First stop band for sound in a laminate of five layers

Longitudinal waves cross an infinite laminate of period 1, obeying −(p u′)′ = λ w u with λ = (2πν)². Its layers have thicknesses d = 0.25, 0.1, 0.25, 0.15 and 0.25, moduli p = 20, 10, 5, 20 and 4, and densities w = 1.5, 2, 8, 3 and 2. Bound the frequencies ν₁ and ν₂ at the edges of the first gap.

Bounds are rounded outwards (lower ones down, upper ones up). Percentages come from the printed numbers, and those after “at least” are rounded down.

The edges are the two lowest antiperiodic eigenvalues λⱼ = 1/xⱼ, and by Hadamard's theorem the period's transfer matrix has (2 + tr T)/4 = Π(1 − λxⱼ). A layer with r = d/p, m = wd and φ² = λrm multiplies (u, pu′) by [[cos φ, r sin φ/φ], [−λm sin φ/φ, cos φ]]. The running product T is a power series with exact rational coefficients, shown here cut short and rounded:

through layer | r | m | T₁₁ | T₁₂ | T₂₁ | T₂₂
1 | 0.0125 | 0.375 | 1 − 0.0023438λ + 9.1553×10⁻⁷λ² | 0.0125 − 9.7656×10⁻⁶λ | −0.375λ + 0.00029297λ² | 1 − 0.0023438λ + 9.1553×10⁻⁷λ²
2 | 0.01 | 0.2 | 1 − 0.0070938λ + 7.6056×10⁻⁶λ² | 0.0225 − 4.9036×10⁻⁵λ | −0.575λ + 0.0012034λ² | 1 − 0.0058438λ + 6.2124×10⁻⁶λ²
3 | 0.05 | 2 | 1 − 0.085844λ + 0.0013183λ² | 0.0725 − 0.0022996λ | −2.575λ + 0.077474λ² | 1 − 0.10084λ + 0.0015631λ²
4 | 0.0075 | 0.45 | 1 − 0.10684λ + 0.0020556λ² | 0.08 − 0.0031824λ | −3.025λ + 0.12070λ² | 1 − 0.13516λ + 0.0027869λ²
5 | 0.0625 | 0.5 | 1 − 0.31153λ + 0.012294λ² | 0.1425 − 0.013205λ | −3.525λ + 0.22399λ² | 1 − 0.19078λ + 0.0067390λ²

The full, unrounded product has
(2 + tr T)/4 ≈ 1 − 0.125578 λ + 0.00475832 λ² − 7.09590×10⁻⁵ λ³ + 5.63811×10⁻⁷ λ⁴ − 2.78016×10⁻⁹ λ⁵ + …

The xⱼ are the Green's operator's eigenvalues, all positive, and Newton's identities give its traces sₙ = Σ xⱼⁿ:
s₁ = Σr Σm/4 = 0.1425×3.525/4 = 0.125578125
s₂ ≈ 0.125578 s₁ − 0.00475832 × 2 ≈ 0.00625321
s₃ ≈ 0.125578 s₂ − 0.00475832 s₁ + 7.09590×10⁻⁵ × 3 ≈ 0.000400602
s₄ ≈ 0.125578 s₃ − 0.00475832 s₂ + 7.09590×10⁻⁵ s₁ − 5.63811×10⁻⁷ × 4 ≈ 2.72077×10⁻⁵
s₅ ≈ 0.125578 s₄ − 0.00475832 s₃ + 7.09590×10⁻⁵ s₂ − 5.63811×10⁻⁷ s₁ + 2.78016×10⁻⁹ × 5 ≈ 1.89732×10⁻⁶

Since x₁ ≤ s₁, ν₁ ≥ 0.449 (Lyapunov, Krein). The ratio sₙ/sₙ₋₁ bounds x₁ from below, being a weighted mean of the xⱼ. Likewise the roots of (s₃ − xs₂)(s₅ − xs₄) = (s₄ − xs₃)² are Ritz values, and bound x₁ and x₂ from below. From these s₂ to s₅, x² − 0.099951x + 0.0020522 ≈ 0, so x₁ ≥ 0.071078 and x₂ ≥ 0.0288. Each leaves less of s₅ for the other: x₁⁵ + x₂⁵ ≤ s₅, with x₂ ≤ x₁, gives x₁ ≤ 0.071568 and x₂ ≤ 0.0384. The exact traces confirm all four. Without rounding, in terms of ν = 1/(2π√x), and ending at other traces, against a true gap of about 0.28013 (uncertified, from the roots of 2 + tr T):

last trace | ν₁ | ν₂ | share of the gap proved
1 | ≥ 0.449 | ≥ 0.635 | none
2 | [0.565, 0.714] | ≥ 0.673 | none
3 | [0.586, 0.629] | ≥ 0.700 | 25.3%
4 | [0.592, 0.607] | [0.736, 1.423] | 46.1%
5 | [0.5949, 0.5970] | [0.812, 0.937] | 76.8%
6 | [0.59549, 0.59566] | [0.860, 0.885] | 94.4%
7 | [0.595542, 0.595555] | [0.8731, 0.8771] | 99.1%
8 | [0.5955458, 0.5955468] | [0.87526, 0.87589] | 99.9%
9 | [0.5955461, 0.5955463] | [0.87560, 0.87571] | 99.97%

Nine traces take 33 ms and forbid 0.5955463 < ν < 0.87560, a band 38% as wide as its central frequency. By their upper bounds, the two edges supply at least 56% and 26% of s₁, and 90% and 8.9% of s₃. The travel time is Σ√(rm) ≈ 0.0685 + 0.0447 + 0.316 + 0.0581 + 0.177, so Bragg's condition gives ν ≈ 0.753, inside the gap.